A donor at the edge of a square quantum well in a magnetic field

An electron between hard walls at z = 0 and 0.75 has H = ½(p + A)² − 1/r, with r measured from z = 0 on the axis, and A = (−y, x), in effective atomic units. In the continuum, enclose E, the lowest level with L_z = 0, measured from (8/9)π² + 1.

Bounds are rounded outwards (lower ones down, upper ones up), with the costs Δ rounded down, and θ and the lowest K up. Percentages come from the printed bounds, and the one after “at most” is rounded up.

With ρ the distance in the plane, 1/r ≤ 1/ρ, and dropping the diamagnetic term gives the two-dimensional level n = 1/2, E ≥ −2 − 1, the last term being B(L_z − 1)/2.

Subband n is sin(nπz/0.75). The next six subbands, 2, 3, 4, 5, 6 and 7, cost 3, 8, 15, 24, 35 and 48 times (8/9)π² more than the lowest, or at least Δ = 26.3, 70.1, 131, 210, 307 and 421. Hydrogen's ground state and the diamagnetic inequality give ⟨1/r⟩ ≤ √(2⟨K⟩) for the whole kinetic energy K. The ratio of that bound to K's excess over the threshold falls as K grows. So in the higher subbands it is greatest at their lowest K, about 36.1, where it's √72.2/26.3 ≤ θ = 0.33. So 0.67Δ is left after the attraction. Let V(ρ) be the elements of 1/r from the lowest subband, with V₁ the diagonal one. Keeping that subband alone, the planar well of depth V₁ bounds E from above. Completing a square with each higher subband's remaining cost gives the deeper well W = V₁ + ΣV²/(0.67Δ), which bounds it from below. The table shows three of the V. Its W sums five, unrounded, and charges the rest of the variance to the sixth Δ.
ρ | 1/ρ | V₁ | V to 2 | V to 3 | V to 4 | variance of 1/r | W | 0.57/ρ + 0.35 + 0.5ρ²
0.03 | 33.3 | 3.20 | 1.5 | 0.80 | 0.58 | 3.6 | 3.34 | 19.4
0.05 | 20.0 | 3.13 | 1.4 | 0.70 | 0.47 | 2.8 | 3.25 | 11.8
0.07 | 14.3 | 3.06 | 1.3 | 0.60 | 0.38 | 2.2 | 3.16 | 8.50
0.1 | 10.0 | 2.93 | 1.1 | 0.46 | 0.27 | 1.6 | 3.01 | 6.06
0.2 | 5.00 | 2.51 | 0.71 | 0.18 | 0.078 | 0.54 | 2.54 | 3.22
0.3 | 3.33 | 2.14 | 0.45 | 0.059 | 0.025 | 0.20 | 2.15 | 2.30
0.5 | 2.00 | 1.60 | 0.19 | −0.0021 | 0.0066 | 0.038 | 1.60 | 1.62
0.7 | 1.43 | 1.25 | 0.095 | −0.0080 | 0.0039 | 0.0091 | 1.25 | 1.41
1 | 1.00 | 0.932 | 0.040 | −0.0055 | 0.0021 | 0.0016 | 0.932 | 1.42
2 | 0.500 | 0.490 | 0.0059 | −0.0011 | 4.2e-4 | 3.7e-5 | 0.490 | 2.64
The last column is proved to exceed W, so E ≥ −1 − 0.35 − 0.57²/(2·0.5²) ≥ −2.00. The mean squared separation along z is 0.5625·(1/3 − 0.5/π²) ≈ 0.159, so far out V₁ ≈ 1/ρ − 0.0795/ρ³.

Fine staircases put V₁'s level between −1.3450 and −1.3412, so E ≤ −1.3412. All the V² add up to the variance of 1/r in the lowest subband, so W's sum can stop after a few terms, with the remainder charged to the next Δ:
terms | next Δ | lower | gap/binding | seconds
0 | 26.3 | −1.3531 | 0.89% | 0.6
1 | 70.1 | −1.3524 | 0.84% | 0.6
2 | 131 | −1.3523 | 0.83% | 0.5
3 | 210 | −1.3523 | 0.83% | 0.5
5 | 421 | −1.3523 | 0.83% | 0.5
So one subband misses at most 0.83% of the binding energy, which is taken at the upper bound. The staircases' own error is 34% of the last gap.

The one-subband state has ⟨ρ⟩ ≈ 0.708 and ⟨V₁⟩ ≈ 1.45, and ⟨V²⟩/Δ is 0.12/26.3 ≈ 0.0046 for 2, 0.013/70.1 ≈ 1.9e-4 for 3, 0.0046/131 ≈ 3.5e-5 for 4, 0.0016/210 ≈ 7.6e-6 for 5 and 8.3e-4/307 ≈ 2.7e-6 for 6 (uncertified).

Scaling the whole geometry, with each E measured from its own subband:
width | θ | lower | upper | gap/binding
0.225 | 0.096 | −1.97984 | −1.97657 | 0.17%
0.45 | 0.2 | −1.62872 | −1.62272 | 0.37%
0.6 | 0.26 | −1.47348 | −1.46526 | 0.56%
0.75 | 0.33 | −1.3523 | −1.3412 | 0.83%
0.9 | 0.4 | −1.2541 | −1.2396 | 1.2%